Magnetization steps of spins 1/2 on a polyhedron of 16 triangles and 4 quadrilaterals

All 14 sites have spin s = 1/2. H = Σ J Sᵢ·Sⱼ over 32 bonds:
J = 1 on the path 1–2–…–14, 1–3, 1–8, 1–9, 2–4, 2–5, 2–10, 3–6, 3–7, 4–6, 5–10, 5–12, 6–12, 7–13, 8–13, 8–14, 9–11, 9–14, 11–13, 11–14
Bound the lowest energy E(S) of each total spin. With M the total Sᶻ, which M are provably the ground state's in H − hM?

Bounds on E(S) are rounded outwards (lower ones down, upper ones up). Gaps, steps and percentages come from the printed numbers.

The polarized state has E(7) = 32×0.25 = 8. A magnon Σ uᵢS⁻ᵢ lowers this by ε if εuᵢ = Σⱼ J sⱼ(uᵢ − uⱼ). Here Σⱼ J sⱼ is 2 on {1,4,7,10,12,14} and 2.5 on {2,3,5,6,8,9,11,13}, which leads to ε(ε − 2)²(ε − 5/2)²(ε − 7/2)³(ε² − (7/2)ε + 2)(ε² − (9/2)ε + 4)² = 0. The largest ε is 3.5 (3-fold). Magnons are bosons whose hard cores and SᶻSᶻ repulsion (J > 0) only raise the energy, so E(7 − k) ≥ 8 − 3.5k, and ε is the saturation field. A mode with this ε has u = 1 on {2,6} and −1 on {3,5}, and 0 elsewhere. Another lives on {8,9,11,13}. No bond joins these sets, so the bound is attained for k ≤ 2, and M jumps by at least 2 at h = 3.5.

For S = 3, split H − (48/13)M into solvable pieces and their symmetry images, whose minima add up to a lower bound. S(A) sums the spins on the sites A, and a ⊗ b → c gives the sizes of two spins and of their sum. M′ is a piece's own M:
  (7/52) S₂·S(1,4) − (21/104)M′ is least at 1/2 ⊗ 1 → 1/2: (7/52)×(−1) − (21/104)×(1/2) = −49/208 [16 images]
  (3/26) S₂·S(1,10) − (9/52)M′ is least at 1/2 ⊗ 1 → 1/2: (3/26)×(−1) − (9/52)×(1/2) = −21/104 [8 images]
  (9/26) S(1,2,3)² − (27/26)M′ is least at spin 1/2: (9/26)×(3/4) − (27/26)×(1/2) = −27/104 [8 images]
  (2/13) S(2,3,4)² − (6/13)M′ is least at spin 1/2: (2/13)×(3/4) − (6/13)×(1/2) = −3/26 [8 images]
  (3/52) S(1,4)·S(2,3) − (3/52)M′ is least at 1 ⊗ 1 → 0: (3/52)×(−2) − (3/52)×0 = −3/26 [8 images]
Bonds in several pieces get their full J: 9/13 + 7/52 + 3/26 + 3/52 = 1 on 1–2; 9/13 + 4/13 = 1 on 2–3; 2×4/13 + 2×7/52 + 2×3/52 = 1 on 2–4 (and bonds equivalent by symmetry). The pieces' fields total 2×27/26 + 4×21/104 + 4×9/52 + 2×3/52 = 48/13 on 1, 7, 10, 12; 2×27/26 + 2×6/13 + 2×21/104 + 9/52 + 2×3/52 = 48/13 on 2, 3, 5, 6, 8, 9, 11, 13; 4×6/13 + 8×21/104 + 4×3/52 = 48/13 on 4, 14. Subtract the squares' s(s+1) terms, 9. The sum is −16×49/208 − 8×21/104 − 8×27/104 − 8×3/26 − 8×3/26 − 9 = −238/13, so at M = S, E(S) ≥ −238/13 + (48/13)S.

A moment bound minimizes ⟨H⟩ requiring only ⟨O†O⟩ ≥ 0 for spin polynomials O of a given degree (at degree 3, scalars and vectors on connected sites), and that S² acts as S(S+1) in the moments used. From degree 2 it also uses two facts about a sector's lowest state: ⟨[H, Sᵢ·Sⱼ×Sₖ]⟩ = 0, and ⟨[O, [H, O]]⟩ ≥ 0 for O = Σ c Sᵢ·Sⱼ. At S = 3 the sizes are 13 (<0.1 s), 250 (0.4 s) and 1709 (4 s) moments. Certified bounds on E(S), with the pieces retuned for each S:
S | multiplets | magnons ≥ | pieces ≥ | degree 1 ≥ | degree 2 ≥ | degree 3 ≥ | trial ≤
6 | 13 | 4.500 | 4.181 | −2.251 | 4.246 | 4.499 | 4.500
5 | 77 | 1.000 | 0.363 | −5.251 | 0.766 | 0.999 | 1.000
4 | 273 | −2.500 | −3.455 | −7.751 | −2.147 | −1.987 | −1.901
3 | 637 | −6.000 | −7.231 | −9.751 | −4.440 | −4.323 | −4.259
2 | 1001 | −9.500 | −9.000 | −11.251 | −6.050 | −5.867 | −5.633
1 | 1001 | −13.000 | −9.000 | −12.251 | −7.094 | −6.936 | −6.846
0 | 429 | −16.500 | −9.000 | −12.751 | −7.522 | −7.305 | −7.250

Relative to the spectrum's width, about 8 + 7.25 = 15.25, the worst gaps to the trial energies are 61% for magnons (at S = 0), 22% for pieces (at S = 2), 44% for degree 1 (at S = 6), 2.7% for degree 2 (at S = 2) and 1.5% for degree 3 (at S = 2).

M = S is lowest wherever its trial energy − hS is below the lower bound − hS′ of every other spin S′. That proves these steps below saturation:
  M = 0 between h = 0 and −6.936 + 7.25 = 0.314
  M = 1 between h = −6.846 + 7.305 = 0.459 and −5.867 + 6.846 = 0.979
  M = 2 between h = −5.633 + 6.936 = 1.303 and −4.323 + 5.633 = 1.31
  M = 3 between h = −4.259 + 5.867 = 1.608 and −1.987 + 4.259 = 2.272
  M = 4 between h = −1.901 + 4.323 = 2.422 and 1 + 1.901 = 2.901
  M = 5 between h = 1 + 1.987 = 2.987 and 4.5 − 1 = 3.5
The widest of these, at 3/7 of the full M, spans 19% of the saturation field.